How low can the lattice energy of rigid-ion NaLiCl₂ be, over all crystal structures?

Ions are modelled as classical hard spheres with central point charges: Na⁺ of radius 1 Å, Li⁺ of radius 0.75 Å and Cl⁻ of radius 1.8 Å. Two ions that don't overlap have the energy Z_i Z_j/r, with r in Å, so the unit is e²/(4πε₀ Å), about 14.4 eV. The radii only define a model, which needn't reproduce a real compound. Bound E₀, the infimum of the Ewald energy per formula unit over all periodic arrangements with the composition NaLiCl₂, at any density and with any cell.

Bounds are rounded outwards (lower ones down, upper ones up), and the separate crystals' energies up. Gaps come from the printed bounds, as does the final percentage saved, which is rounded up.

Onsager spreads each charge over its ion's surface. By Newton's theorem no pair energy changes, and the total with the self-energies Z²/(2R) is a nonnegative field energy. So E₀ ≥ −(1/1 + 1/0.75 + 2/1.8)/2 ≈ −(1 + 1.3333 + 1.1111)/2 ≥ −1.723. Shells of like sign may overlap, since that only lowers their repulsion. So the cations' shells can grow by δ if the anions' shrink by δ. The best δ solves 1/(1 + δ)² + 1/(0.75 + δ)² = 2/(1.8 − δ)², and δ = 0.47 gives E₀ ≥ −(1/1.47 + 1/1.22 + 2/1.33)/2 ≈ −(0.6803 + 0.8197 + 1.5038)/2 ≥ −1.502.

The contact distances are Na–Na 2, Na–Li 1.75, Na–Cl 2.8, Li–Li 1.5, Li–Cl 2.55, Cl–Cl 3.6, and the radius ratios are 0.56 and 0.42. Each structure type (or its antitype) below has its free parameters tuned within a range and is shrunk until ions touch. Only the nearest shells are listed.
type | Cl around Na | Cl around Li | touching, to 0.5% | volume (Å³) | E, at most
α-NaFeO₂ (c/a = 5.54) | 6 at 2.80, 6 at 4.57 | 6 at 2.55, 6 at 4.42 | Na–Cl, Li–Cl, Cl–Cl | 75.4 | −1.2957
γ-LiFeO₂ (c/a = 1.91) | 6 at 2.80–2.81, 8 at 4.71 | 2 at 2.55, 4 at 2.80 | Na–Cl, Li–Cl | 84.0 | −1.2690
chalcopyrite (c/a = 1.5) | 4 at 2.80, 4 at 4.36 | 4 at 2.55, 4 at 4.51 | Na–Cl, Li–Cl | 111 | −1.2276
The first is R-3m (hexagonal axes) with a = 3.613 and c/a = 5.539, Na at (0, 0, 0), Li at (0, 0, 1/2), Cl at (0, 0, 0.24). Separate crystals, NaCl (rock salt type, −0.6241) + LiCl (rock salt type, −0.6853), give −1.3094, which is lower.
The α-NaFeO₂ type lies 0.2063 above the better smearing bound. No shells overlap in it, so all of that is field energy.

More generally, replace each pair energy by a smooth h_ij(r) that is no larger beyond contact. If the matrix of Fourier transforms ĥ_ij(k) is positive semidefinite, the sum of h over all pairs and self-pairs is a sum of squares over k, so E₀ ≥ −[h_NaNa(0) + h_LiLi(0) + 2h_ClCl(0)]/2. A semidefinite program takes h_ij as a Gaussian-smoothed pair energy plus a polynomial in r² times a Gaussian, and interval arithmetic verifies it. Its dual is the relaxed optimum, a set of neighbour shells (uncertified, and counted only above 0.02 neighbours) that no crystal need have. Gaps are relative to the best lattice energy found.
method | Cl touching Na | Cl touching Li | h_NaNa(0), h_LiLi(0), h_ClCl(0) | lower bound | gap | seconds (per Gaussian width)
ionic radii | – | – | 1.000, 1.333, 0.556 | −1.723 | 32% | –
shifted radii | – | – | 0.680, 0.820, 0.752 | −1.502 | 15% | –
degree 3 | 7.03 | 8.61 | 0.6191, 0.7197, 0.6984 | −1.3678 | 4.5% | 1.3
degree 7 | 6.47 | 7.23 | 0.5524, 0.6450, 0.7353 | −1.3340 | 1.9% | 2.0
degree 15 | 6.35 | 7.1 | 0.5452, 0.6360, 0.7392 | −1.3298 | 1.6% | 4.4
degree 23 | 6.33 | 7.1 | 0.5454, 0.6364, 0.7387 | −1.3296 | 1.5% | 9.0
So −1.3296 ≤ E₀ ≤ −1.3094.

nearest shells | relaxed optimum | α-NaFeO₂ type
Na around Na | 3.95 at 3.91, 3.82 at 5.60 | 6 at 3.61, 6 at 6.26
Li around Na | 6.3 at 3.63, 6.2 at 5.31 | 6 at 3.93, 6 at 5.34
Cl around Na | 6.33 at 2.80, 5.55 at 4.74 | 6 at 2.80, 6 at 4.57
Li around Li | 5.93 at 3.36, 6.43 at 5.03 | 6 at 3.61, 6 at 6.26
Cl around Li | 7.1 at 2.55, 6.71 at 4.43 | 6 at 2.55, 6 at 4.42
Cl around Cl | 11.5 at 3.60, 13.4 at 5.41 | 9 at 3.60–3.61, 3 at 4.28
Without the hard cores between like charges, the bound falls to −1.3402, and the optimum has Cl–Cl pairs at 3.45.

So forming NaLiCl₂ from the separate crystals above can save at most 1.6% of their lattice energy.